Free energy of the spin-½ XY antiferromagnet on the honeycomb lattice at T = 3

The infinite honeycomb lattice has sites A and B in each cell (x,y). The bonds are A–B, A–B(−1,0), A–B(0,−1) and their translates, where a bare letter means cell 0. Each site has Pauli matrices X, Y, Z, and H is the sum of XᵢXⱼ + YᵢYⱼ over bonds. Bound f = −T ln tr e^(−H/T) per site.

Bounds are rounded outwards (lower ones down, upper ones up). Gaps and their scale Δ come from the printed numbers, and Δ is rounded up.

Cover the lattice with copies of a tile of N sites. The product of their Gibbs states gives Nf ≤ −T ln tr e^(−H_tile/T) + ⟨cut bonds⟩ (Gibbs–Bogoliubov). For a lower bound, put bonds related by H's symmetries in one class, and divide each coupling in the tile by the share of its class that the tiles keep. H is then the mean of that tiling's symmetric images, and as f is concave in H, Nf is at least the scaled tile's free energy.

The tile 1 = A, 2 = B has these levels, with Sᶻ = ΣZᵢ/2.
Sᶻ = 0: on ↑↓, ↓↑, [0, 2; 2, 0] gives −2, 2
Sᶻ = ±1: 0
The trace is e^(2/3) + 2 + e^(−2/3) ≈ 4.4612, and the cut bonds average zero, so f ≤ −2.2431. Scaling 1–2 by 3 makes the trace e^(2) + 2 + e^(−2) ≈ 9.524, so f ≥ −3.3808.

The tile 1 = B(0,−1), 2 = A, 3 = B, 4 = A(0,1), repeated by (1,0) and (0,2), has these levels.
Sᶻ = 0: on ↑↑↓↓, ↑↓↑↓, ↑↓↓↑, ↓↑↑↓, ↓↑↓↑, ↓↓↑↑, [0, 2, 0, 0, 0, 0; 2, 0, 2, 2, 0, 0; 0, 2, 0, 0, 2, 0; 0, 2, 0, 0, 2, 0; 0, 0, 2, 2, 0, 2; 0, 0, 0, 0, 2, 0] gives −2√5, −2, 0 (×2), 2, 2√5
Sᶻ = ±1: on ↑↑↑↓, ↑↑↓↑, ↑↓↑↑, ↓↑↑↑, [0, 2, 0, 0; 2, 0, 2, 0; 0, 2, 0, 2; 0, 0, 2, 0] gives −1 − √5, 1 − √5, −1 + √5, 1 + √5
Sᶻ = ±2: 0
The trace is e^(1.49) + 2e^(1.08) + e^(2/3) + 2e^(0.41) + 4 + … ≈ 22.03, so f ≤ −2.3193. Scaling 1–2, 2–3, 3–4 by 2 makes the trace e^(2.98) + 2e^(2.16) + e^(4/3) + 2e^(0.82) + 4 + … ≈ 50.79, so f ≥ −2.9458.

The tile 1 = B, 2 = A(1,0), 3 = B(1,0), 4 = A(0,1), 5 = B(0,1), 6 = A(1,1), repeated by (3,0) and (1,1), has these levels.
Sᶻ = 0: −8, −4 (×4), −2 (×4), 0 (×2), 2 (×4), 4 (×4), 8
Sᶻ = ±1: −4√3, −2√3 (×4), 0 (×5), 2√3 (×4), 4√3
Sᶻ = ±2: on ↑↑↑↑↑↓, ↑↑↑↑↓↑, ↑↑↑↓↑↑, ↑↑↓↑↑↑, ↑↓↑↑↑↑, ↓↑↑↑↑↑, [0, 2, 0, 2, 0, 0; 2, 0, 2, 0, 0, 0; 0, 2, 0, 0, 0, 2; 2, 0, 0, 0, 2, 0; 0, 0, 0, 2, 0, 2; 0, 0, 2, 0, 2, 0] gives −4, −2 (×2), 2 (×2), 4
Sᶻ = ±3: 0
The trace is e^(8/3) + 2e^(2.31) + 6e^(4/3) + 8e^(1.15) + 8e^(2/3) + … ≈ 120.74, so f ≤ −2.3968. Scaling 1–2, 2–3, 1–4, 4–5, 3–6, 5–6 by 3/2 makes the trace e^(4) + 2e^(3.46) + 6e^(2) + 8e^(1.73) + 8e^(1) + … ≈ 249.04, so f ≥ −2.7589.

These are the bounds from the most compact tiles found, with times that leave out that search.
N | bonds kept | f ≥ | f ≤ | time
2 | 1 of 3 | −3.3808 | −2.2431 | 0.01 s
4 | 3 of 6 | −2.9458 | −2.3193 | 0.01 s
6 | 6 of 9 | −2.7589 | −2.3968 | 0.02 s
10 | 11 of 15 | −2.6980 | −2.4257 | 0.2 s

Now order the sites by y, then x, then letter. Give each a shield, a few earlier sites, and let h be its bonds to earlier sites. By strong subadditivity, f is at least the mean over sites of ⟨h⟩ − T[S(site and shield) − S(shield)]. Each term alone is at least −T ln λmax(R), where R is e^(−h/T) traced over the site.
A has the earlier neighbours B(−1,0), B(0,−1), and R has eigenvalues 2.000, 2.478 (×2), 2.957. Its shield then grows by B(1,−1), B(2,−1), B(3,−1).
B has the earlier neighbour A, and R = 2.231. Its shield then grows by B(1,−1), B(−1,0), B(2,−1), B(3,−1).
So −(3/2) ln(2.957 × 2.231) gives f ≥ −2.83. The Markov entropy decomposition instead minimizes that mean over density matrices that agree wherever their images under H's symmetries overlap, with shields grown to k sites. Its gap to the best tiling's f ≤ −2.4257 is given relative to Δ = 0.482, the most that the best lower bound lets f lie below −T ln 2.
k | unknown averages | f ≥ | gap/Δ | time
1 | 4 | −2.6792 | 53% | 0.1 s
2 | 6 | −2.5903 | 34% | 0.1 s
3 | 19 | −2.5643 | 29% | 0.1 s
4 | 102 | −2.5610 | 28% | 0.4 s
5 | 455 | −2.5610 | 28% | 3 s

These are some uncertified averages in the density matrices that attain those bounds, with a dash where none of them holds the sites.
average | k = 1 | k = 2 | k = 5
⟨XX⟩ on A, B | −0.380 | −0.339 | −0.310
⟨XX⟩ on B(−1,0), B(0,−1) | 0.574 | 0.227 | 0.100
⟨XX⟩ on A, B(1,−1) | – | −0.473 | −0.055

For comparison, the high-temperature series −T ln 2 − (3/2)T⁻¹ + (5/4)T⁻³ is no bound. It is set beside the bounds on f here.
T | k = 4 ≥ | tiles ≤ | series
12 | −8.443 | −8.409 | −8.442
6 | −4.407 | −4.339 | −4.403
3 | −2.561 | −2.425 | −2.533
3/2 | −1.921 | −1.652 | −1.669
3/4 | −1.866 | −1.440 | 0.443